Stark shift of 3-nitropyrrole at 15 kV/cm

Treat 3-nitropyrrole (SMILES O=[N+]([O-])c1cc[nH]c1), with the dihedral O–N–C–C(also bonded to H and N) near 0°, as a rigid rotor with principal axes a, b and c, ignoring nuclear spin and any torsion or inversion (whose tunnelling can average away a component of a real dipole). Its calculated dipole (B3LYP/def2-SVPD) is 6.57 D along the a axis and 1.14 D along the b axis. With no angular momentum about the field, a state is a function of the field's direction n = (x, y, z) in the frame (a, b, c). In GHz, with its rounded rotational constants, a coupling of 0.5034 per D·kV/cm and L = −i n×∇ on the unit sphere,

H = 5.35 L_x² + 1.65 L_y² + 1.26 L_z² − 49.6x − 8.6y.

Bound its lowest eigenvalue E, and how well 15 kV/cm orients the dipole. All claims are about this model, not about experiment.

Bounds, including derived ones and any figure marked "at least", are rounded outwards (lower ones down, upper ones up), and the field term's minimum is rounded down. Gaps and percentages come from the printed bounds.

The field term alone gives E ≥ −50.3401. To use the kinetic energy, take Barta's bound E ≥ min Hψ/ψ with ψ = exp(k·n). The linear part of this local energy is (2.91k_x − 49.6)x + (6.61k_y − 8.6)y, when k_z = 0, and the rest is −5.35(n×k)_x² − 1.65(n×k)_y² − 1.26(n×k)_z². Cancelling the linear part, with k ≈ (17, 1.3, 0), proves E ≥ −489, worse than before. The better choice k = (3.6, 0.5, 0) has

Hψ/ψ ≈ −39.124x − 5.295y − 0.315x² + 4.536xy − 16.33y² − 22.722z².

Add 22.73(x² + y² + z² − 1), which is zero, and complete the squares:

22.41(x + 0.1012y − 0.8727)² + 6.171(y − 0.1083)² + 0.0085z² − 39.874.

Done in exact fractions, this gives E ≥ −39.88.

From above, k = (4.1, 0.54, 0) has |⟨n⟩| = coth 2|k| − 1/(2|k|) = 0.8790931, with |k| = 4.135408, and energy (0.8790931/4.135408)(1.455·4.1² + 3.305·0.54² − 49.6·4.1 − 8.6·0.54). Hence E ≤ −38.812.

For a convergent ladder, keep the spherical harmonics up to J, and within the rest replace the field term by its minimum, about −50.3401. That lowers H and leaves only shell J + 1 coupled; higher shells lie above 1.26(J + 2)(J + 3) − 50.3401. At J = 0 the coupled levels solve E = −49.6²/[3(−47.43 − E)] − 8.6²/[3(−43.73 − E)], the rest of shell 1 lies at −43.34, and the bound is the least of all these.

J | lower | Ritz (upper) | gap/|E| | time
0 | −62 | 0 | 160% | 5 ms
1 | −57 | −27 | 77% | 5 ms
2 | −50 | −35 | 39% | 5 ms
3 | −41.8 | −38.1 | 9.5% | 6 ms
4 | −39.05 | −38.73 | 0.82% | 8 ms
5 | −38.850 | −38.829 | 0.054% | 9 ms
6 | −38.83977 | −38.83877 | 0.0026% | 10 ms
7 | −38.839360 | −38.839323 | 9.5×10⁻⁵% | 10 ms
8 | −38.839348 | −38.839346 | 5.1×10⁻⁶% | 20 ms

So the exponentials miss E by 2.7% from below and 0.070% from above, and the ladder passes them at J = 4 and J = 5. Second-order perturbation theory, −(49.6²/2.91 + 8.6²/6.61)/3 = −286, is too low by at least 240. Harmonic libration about the field, with quanta 11.26 and 13.30, gives half their sum less 50.3401, or −38.06, too high by at least 0.77. Taken alone, the dipole along a gives [−38.336, −38.335] and the dipole along b gives [−2.9096, −2.9095]; their sum is too low by at least 2.4.

E is concave in the field, and its slope against the relative field is −√(49.6² + 8.6²)⟨cos⟩, for the angle between dipole and field. At 14.85 and 15.15 kV/cm it is at least −38.39758 and −39.28143, against at most −38.83934 midway. So (−38.39758 + 38.83934)/0.01 ≤ √(49.6² + 8.6²)⟨cos⟩ ≤ (−38.83934 + 39.28143)/0.01, and for 3-nitropyrrole ⟨cos⟩ lies in [0.87755, 0.87821]. The last Ritz state has ⟨n⟩ = (0.871, 0.117, 0), uncertified, for a dipole along (0.985, 0.171, 0). The next eigenvalue of this H, 2.91 above E without a field, lies in [−23.91702, −23.91699] by the last row's matrices, which is 14.9223 to 14.9224 above it.

Gaps and ratios use the printed bounds unless stated. Intermediate decimals and uncertified values are each rounded from full precision. The comparisons with E use the table's best bounds, which are tighter than the worked exponentials'.